The order of the low levels of OBe¹⁰⁺ at R = 0.3 bohr

Two electrons move in the continuum around fixed nuclei: O and Be are a distance R apart, where R = 0.3. In atomic units Ĥ = h₁ + h₂ + 1/r₁₂, with h = −∇²/2 − 8/r_O − 4/r_Be. Energies omit the nuclear repulsion, 32/0.3 ≈ 106.667. The point group is C∞v, of whose rotations about the z axis only multiples of 45° are used to sort the states. Levels are numbered 1¹Σ⁺, 2¹Σ⁺, … in each sector. How much of their order can be proved?

Bounds are rounded outwards (lower ones down, upper ones up). Gaps come from the printed numbers.

The states of h below −3.6 are counted by the eigenvalues above 1 of its Birman–Schwinger kernel. Expanding that in 1300 Sturmians, with a bound on the rest, shows that eigenvalue number 31 is at most 0.922, so there are only 30: 10×σ + 6×π + 3×δ + φ. Gaussian orbitals |i⟩ approximate those, and 4×σ + 2×π more allow for correlation. Bounds on their residuals prove h ≥ Σ eᵢ|i⟩⟨i| − 3.6(1 − P), where P projects on all 38. These are the main ones used below, with their radius about the centre of charge, their mean inverse distance from each kind of centre (which shows where they sit) and their e:

orbital | √⟨r²⟩ | ⟨1/r_O⟩ | ⟨1/r_Be⟩ | e
1σ | 0.220 | 7.87 | 3.83 | −45.961
2σ | 0.395 | 3.45 | 4.67 | −21.970
1π | 0.517 | 2.53 | 2.28 | −16.013
3σ | 0.685 | 2.31 | 1.69 | −14.027
4σ | 1.0 | 1.41 | 1.65 | −8.872
5σ | 0.89 | 1.44 | 1.48 | −8.343
2π | 0.92 | 1.36 | 1.38 | −8.116
1δ | 0.97 | 1.26 | 1.23 | −7.747
3π | 1.2 | 1.19 | 1.12 | −7.409
6σ | 1.4 | 1.11 | 0.91 | −6.741

Without repulsion a configuration has its bare energy, the sum of its e. A state with an electron outside P is only known to lie above −45.961 − 3.6 = −49.561, a ceiling on every bound from these orbitals. Bazley's projection restores part of the repulsion: by Cauchy–Schwarz, 1/r₁₂ is at least the operator that is (Q r₁₂ Q)⁻¹ on a set Q of configurations and 0 elsewhere, so that replacement lowers every level. Here Q holds all 1444 products, and the true Ĥ in the same space gives upper bounds (11 s). Each gap is relative to the level's distance below the one-electron ion at −45.956.

level | leading configuration (uncertified) | its bare energy | lower | upper | gap
1¹Σ⁺ | (1σ)² over 99% | −45.961 − 45.961 = −91.922 | −87.462 | −87.039 | 1.0%
1³Σ⁺ | 1σ 2σ over 99% | −45.961 − 21.970 = −67.931 | −65.510 | −65.458 | 0.27%
2¹Σ⁺ | 1σ 2σ 99% | −45.961 − 21.970 = −67.931 | −64.714 | −64.471 | 1.3%
1³Π | 1σ 1π over 99% | −45.961 − 16.013 = −61.974 | −59.862 | −59.798 | 0.46%
1¹Π | 1σ 1π 99% | −45.961 − 16.013 = −61.974 | −59.585 | −59.416 | 1.3%
2³Σ⁺ | 1σ 3σ over 99% | −45.961 − 14.027 = −59.988 | −58.266 | −58.232 | 0.28%
3¹Σ⁺ | 1σ 3σ 98% | −45.961 − 14.027 = −59.988 | −58.016 | −57.895 | 1.0%
3³Σ⁺ | 1σ 4σ 98% | −45.961 − 8.872 = −54.833 | −53.649 | −53.614 | 0.46%
4¹Σ⁺ | 1σ 4σ 98% | −45.961 − 8.872 = −54.833 | −53.541 | −53.457 | 1.1%
4³Σ⁺ | 1σ 5σ 98% | −45.961 − 8.343 = −54.304 | −52.998 | −52.941 | 0.82%
5¹Σ⁺ | 1σ 5σ 98% | −45.961 − 8.343 = −54.304 | −52.978 | −52.909 | 0.99%
2³Π | 1σ 2π 98% | −45.961 − 8.116 = −54.077 | −52.826 | −52.775 | 0.75%
2¹Π | 1σ 2π 98% | −45.961 − 8.116 = −54.077 | −52.811 | −52.753 | 0.85%
1³Δ | 1σ 1δ 98% | −45.961 − 7.747 = −53.708 | −52.582 | −52.478 | 1.6%
1¹Δ | 1σ 1δ 98% | −45.961 − 7.747 = −53.708 | −52.580 | −52.467 | 1.7%
3³Π | 1σ 3π 98% | −45.961 − 7.409 = −53.370 | −52.318 | −52.277 | 0.65%
3¹Π | 1σ 3π 97% | −45.961 − 7.409 = −53.370 | −52.253 | −52.174 | 1.3%
5³Σ⁺ | 1σ 6σ 98% | −45.961 − 6.741 = −52.702 | −51.792 | −51.759 | 0.57%

The same calculation puts every other level at −51.723 or above, so exactly 5·1 + 4·2 + 5·3 + 4·6 = 52 states lie lower, counting each level's spin and spatial degeneracy. The proved order is 1¹Σ⁺ < 1³Σ⁺ < 2¹Σ⁺ < 1³Π < 1¹Π < 2³Σ⁺ < 3¹Σ⁺ < 3³Σ⁺ < 4¹Σ⁺ < {4³Σ⁺, 5¹Σ⁺} < {2³Π, 2¹Π} < {1³Δ, 1¹Δ} < 3³Π < 3¹Π < 5³Σ⁺, with overlapping enclosures in braces.

Separate Temple–Lehmann bounds with correlated Gaussians narrow 1¹Σ⁺ to [−87.0515493, −87.0515247], 1³Σ⁺ to [−65.462407, −65.461945], 2¹Σ⁺ to [−64.48710, −64.48660], 1³Π to [−59.80483, −59.80374] and 3¹Σ⁺ to [−57.91002, −57.90913].

Where one configuration makes up at least half of both a triplet and a singlet of the same symmetry, the best of these enclosures test Hund's rule. The means are those of the pure configuration in each spin:

configuration | levels | ⟨r₁₂⟩ | ⟨1/r₁₂⟩ | singlet − triplet | lower level
1σ 2σ | 1³Σ⁺, 2¹Σ⁺ | 0.469, 0.391 | 2.50, 3.56 | [0.974845, 0.975807] | triplet
1σ 1π | 1³Π, 1¹Π | 0.537, 0.493 | 2.21, 2.67 | [0.21874, 0.38883] | triplet
1σ 3σ | 2³Σ⁺, 3¹Σ⁺ | 0.658, 0.644 | 1.78, 2.17 | [0.32198, 0.35687] | triplet
1σ 4σ | 3³Σ⁺, 4¹Σ⁺ | 0.991, 0.986 | 1.24, 1.39 | [0.073, 0.192] | triplet
1σ 5σ | 4³Σ⁺, 5¹Σ⁺ | 0.858, 0.855 | 1.40, 1.45 | [−0.037, 0.089] | undecided
1σ 2π | 2³Π, 2¹Π | 0.889, 0.887 | 1.34, 1.37 | [−0.036, 0.073] | undecided
1σ 1δ | 1³Δ, 1¹Δ | 0.932, 0.932 | 1.26, 1.27 | [−0.102, 0.115] | undecided
1σ 3π | 3³Π, 3¹Π | 1.15, 1.14 | 1.11, 1.22 | [0.024, 0.144] | triplet